From D towards DQG, one inequality at a time: cyanodiacetylene (C₅HN), (6e, 6o)

The model geometry is linear, with these bond lengths in Å: C1–C2 1.21; C2–C3 1.35; C3–C4 1.22; C4–C5 1.36; C5–N 1.15; C1–H 1.05. H is the Coulomb Hamiltonian of 6 electrons in the 6 natural orbitals of a ¹A₁ CASSCF/cc-pVDZ solution, with 16 inner orbitals (12 a₁, 2 b₁, 2 b₂) kept full. This finite model is defined by its integrals in double precision, and its lower bounds say nothing about the continuum.

Orbitals (C2v labels; main atomic weights):
1 (a₁): σ(C4–C5); C4 2p 34%, C5 2s 25%, C5 2p 23%
2 (b₁), 3 (b₂): π(C5–N); N 2p 52%, C5 2p 46%
4 (b₁), 5 (b₂): π*(C5–N); C5 2p 47%, N 2p 47%
6 (a₁): σ*(C4–C5); C5 2s 35%, C4 2s 29%, C4 2p 20%

The determinant Φ with occupations |222000⟩ lies at −244.2394 hartree. E is H's lowest singlet eigenvalue, in millihartree (mEh) from there, and −E will be called the correlation energy. Starting from the D lower bound, how much does each short violated inequality of type Q or G buy?

Energy bounds are rounded outwards (lower ones down, upper ones up). The gaps and percentages that follow come from the printed numbers.

⟨H⟩ is linear in the one- and two-electron density matrices (the moments), so its minimum under conditions that every state obeys is a lower bound, here certified in interval arithmetic. The minimizing moments are called the optimum. With annihilators a, occupations n = a†a and their total N, ⟨B†B⟩ ≥ 0 for any linear combination B of monomials aa (D), a†a† (Q) or a†a (G). The moments are spin-invariant, and obey the sum rules ⟨X(N − 6)⟩ = ⟨XS_z⟩ = 0 for X = 1 or a†a.

Full CI (55 ¹A₁ functions) gives a state Ψ with the leading weights |222000⟩ 0.932, |211110⟩ 0.023, |202200⟩ 0.018, |220020⟩ 0.018, |022002⟩ 0.0039, |200220⟩ 0.0017 and occupations 1.988, 1.936, 1.936, 0.065, 0.065, 0.011. Ψ proves E ≤ −96.13 and is numerically exact, so a lower bound's gap to that is its own slack. D gives E ≥ −2317.4, a gap of 2311% of the correlation energy, and DQG gives E ≥ −102.66 (6.8%, in 0.1 s). Each step below finds a few monomials that expose a violation in the last optimum, imposes the condition on all their combinations (a small block of its matrix), and minimizes again. Progress is given as a share of the way from D to DQG. Moments are uncertified, and those of the D optimum include the occupations 2.997, 1.142, 1.085, 0.396, 0.376, 0.003.

Step 1. The optimum violates Q on orbital 1 [σ(C4–C5)]. For B = a†₁↑a†₁↓, B†B = (1−n₁↑)(1−n₁↓) = 1 − n₁↑ − n₁↓ + n₁↑n₁↓ has the mean 0.005 in Ψ, but −1.997 in that optimum. Then E ≥ −1053.8, up by 1263.6, and 57% of the way.

Step 2. The optimum violates G on orbitals 1 [σ(C4–C5)] and 3 [π(C5–N)]. For B = a†₁↑a₃↑, B†B = (1−n₁↑)n₃↑ = n₃↑ − n₁↑n₃↑ has the mean 0.006 in Ψ, but −0.659 in that optimum. Then E ≥ −1046.8, up by 7.0, and 57% of the way.

Step 3. The optimum violates G on orbitals 1 [σ(C4–C5)] and 2 [π(C5–N)]. Take B₁ = a†₂↑a₁↓ and B₂ = a†₁↑a₂↓.
rounded mean of | Ψ | after step 2
B₁†B₁ = n₁↓(1−n₂↑) = n₁↓ − n₁↓n₂↑ | 0.031 | −0.571
B₂†B₂ = (1−n₁↑)n₂↓ = n₂↓ − n₁↑n₂↓ | 0.005 | −0.733
B₁†B₂ = a†₁↓a₂↑a†₁↑a₂↓ = −a†₁↑a†₁↓a₂↓a₂↑ | −0.003 | 1.891
The last column's −0.733 for B₂ is already impossible, and the cross term makes it worse. For B = B₁ − B₂, ⟨B†B⟩ = −0.571 − 0.733 − 2×1.891 = −5.086, against 0.042 in Ψ. Then E ≥ −978.6, up by 68.2, and 60% of the way.

Step 4. The optimum violates G on orbital 2 [π(C5–N)]. For B = a†₂↑a₂↓, B†B = (1−n₂↑)n₂↓ = n₂↓ − n₂↑n₂↓ has the mean 0.012 in Ψ, but −0.889 in that optimum. Then E ≥ −952.9, up by 25.7, and 62% of the way.

Step 5. The optimum violates Q on orbitals 1 [σ(C4–C5)] and 2 [π(C5–N)]. Take B₁ = a†₁↑a†₂↓ and B₂ = a†₁↓a†₂↑.
rounded mean of | Ψ | after step 4
B₁†B₁ = (1−n₁↑)(1−n₂↓) = 1 − n₁↑ − n₂↓ + n₁↑n₂↓ | 0.001 | −0.178
B₂†B₂ = (1−n₁↓)(1−n₂↑) = 1 − n₁↓ − n₂↑ + n₁↓n₂↑ | 0.001 | −0.178
B₁†B₂ = a₂↓a₁↑a†₁↓a†₂↑ = a†₁↓a†₂↑a₂↓a₁↑ | −0.001 | 0.446
The last column's −0.178 for B₁ is already impossible, and the cross term makes it worse. For B = B₁ − B₂, ⟨B†B⟩ = −0.178 − 0.178 − 2×0.446 = −1.248, against 0.004 in Ψ. Then E ≥ −883.9, up by 69.0, and 65% of the way.

Step 6. The optimum violates G on orbitals 2, 3 [π(C5–N)]. Take B₁ = a†₂↑a₃↓ and B₂ = a†₃↑a₂↓.
rounded mean of | Ψ | after step 5
B₁†B₁ = (1−n₂↑)n₃↓ = n₃↓ − n₂↑n₃↓ | 0.022 | −0.216
B₂†B₂ = n₂↓(1−n₃↑) = n₂↓ − n₂↓n₃↑ | 0.022 | −0.217
B₁†B₂ = a†₃↓a₂↑a†₃↑a₂↓ = −a†₃↑a†₃↓a₂↓a₂↑ | −0.005 | 0.530
The last column's −0.217 for B₂ is already impossible, and the cross term makes it worse. For B = B₁ − B₂, ⟨B†B⟩ = −0.216 − 0.217 − 2×0.530 = −1.493, against 0.054 in Ψ. Then E ≥ −871.4, up by 12.5, and 65% of the way.

Step 7. The optimum violates G on orbitals 1 [σ(C4–C5)] and 3 [π(C5–N)]. Take B₁ = a†₃↓a₁↓ and B₂ = a†₁↑a₃↑.
rounded mean of | Ψ | after step 6
B₁†B₁ = n₁↓(1−n₃↓) = n₁↓ − n₁↓n₃↓ | 0.032 | 0.167
B₂†B₂ = (1−n₁↑)n₃↑ = n₃↑ − n₁↑n₃↑ | 0.006 | 0.000
B₁†B₂ = a†₁↓a₃↓a†₁↑a₃↑ = a†₁↑a†₁↓a₃↓a₃↑ | 0.003 | −0.973
In the last column B₂ has a mean square of about zero, which by Cauchy–Schwarz leaves no room for such a cross term. For B = B₁ + B₂, ⟨B†B⟩ = 0.167 + 0.000 − 2×0.973 = −1.779, against 0.044 in Ψ. Then E ≥ −860.9, up by 10.5, and 66% of the way.

Step 8. The optimum violates G on orbitals 1 [σ(C4–C5)], 2 [π(C5–N)] and 4 [π*(C5–N)]. Take B₁ = a†₁↑a₂↓ and B₂ = a†₁↑a₄↓.
rounded mean of | Ψ | after step 7
B₁†B₁ = (1−n₁↑)n₂↓ = n₂↓ − n₁↑n₂↓ | 0.005 | 0.000
B₂†B₂ = (1−n₁↑)n₄↓ = n₄↓ − n₁↑n₄↓ | 0.001 | −0.075
B₁†B₂ = (1 − n₁↑)a†₂↓a₄↓ | 0.000 | −0.332
The last column's −0.075 for B₂ is already impossible, and the cross term makes it worse. For B = B₁ + B₂, ⟨B†B⟩ = 0.000 − 0.075 − 2×0.332 = −0.739, against 0.006 in Ψ. Then E ≥ −778.2, up by 82.7, and 69% of the way.

Step 9. The optimum violates G on orbitals 1 [σ(C4–C5)], 3 [π(C5–N)] and 5 [π*(C5–N)]. Take B₁ = a†₁↑a₃↓ and B₂ = a†₁↑a₅↓.
rounded mean of | Ψ | after step 8
B₁†B₁ = (1−n₁↑)n₃↓ = n₃↓ − n₁↑n₃↓ | 0.005 | 0.018
B₂†B₂ = (1−n₁↑)n₅↓ = n₅↓ − n₁↑n₅↓ | 0.001 | −0.036
B₁†B₂ = (1 − n₁↑)a†₃↓a₅↓ | 0.000 | 0.430
The last column's −0.036 for B₂ is already impossible, and the cross term makes it worse. For B = B₁ − B₂, ⟨B†B⟩ = 0.018 − 0.036 − 2×0.430 = −0.878, against 0.006 in Ψ. Then E ≥ −551.7, up by 226.5, and 80% of the way.

Step 10. The optimum violates G on orbitals 2, 3 [π(C5–N)]. For B = a†₃↑a₂↑, B†B = n₂↑(1−n₃↑) = n₂↑ − n₂↑n₃↑ has the mean 0.027 in Ψ, but −0.167 in that optimum. Then E ≥ −546.2, up by 5.5, and 80% of the way.

Some later steps, taken in the same way:
step | type | the block's lowest eigenvalue | E ≥ | of the way | gap over −E
15 | G | −0.20 | −457.7 | 84% | 376%
20 | G | −0.17 | −357.5 | 88% | 272%
30 | Q | −0.082 | −327.3 | 90% | 240%
40 | G | −0.025 | −297.8 | 91% | 210%

At step 10, withdrawing the block of step 1, 2, 3, 4, 5, 6, 7, 8, 9 or 10 would cost under 0.1, under 0.1, 4.2, 6.9, under 0.1, 30.1, 4.2, 264.4, 232.0 or 5.5 mEh. After step 40, the whole matrices still have an eigenvalue of −0.093 in Q and −0.55 in G.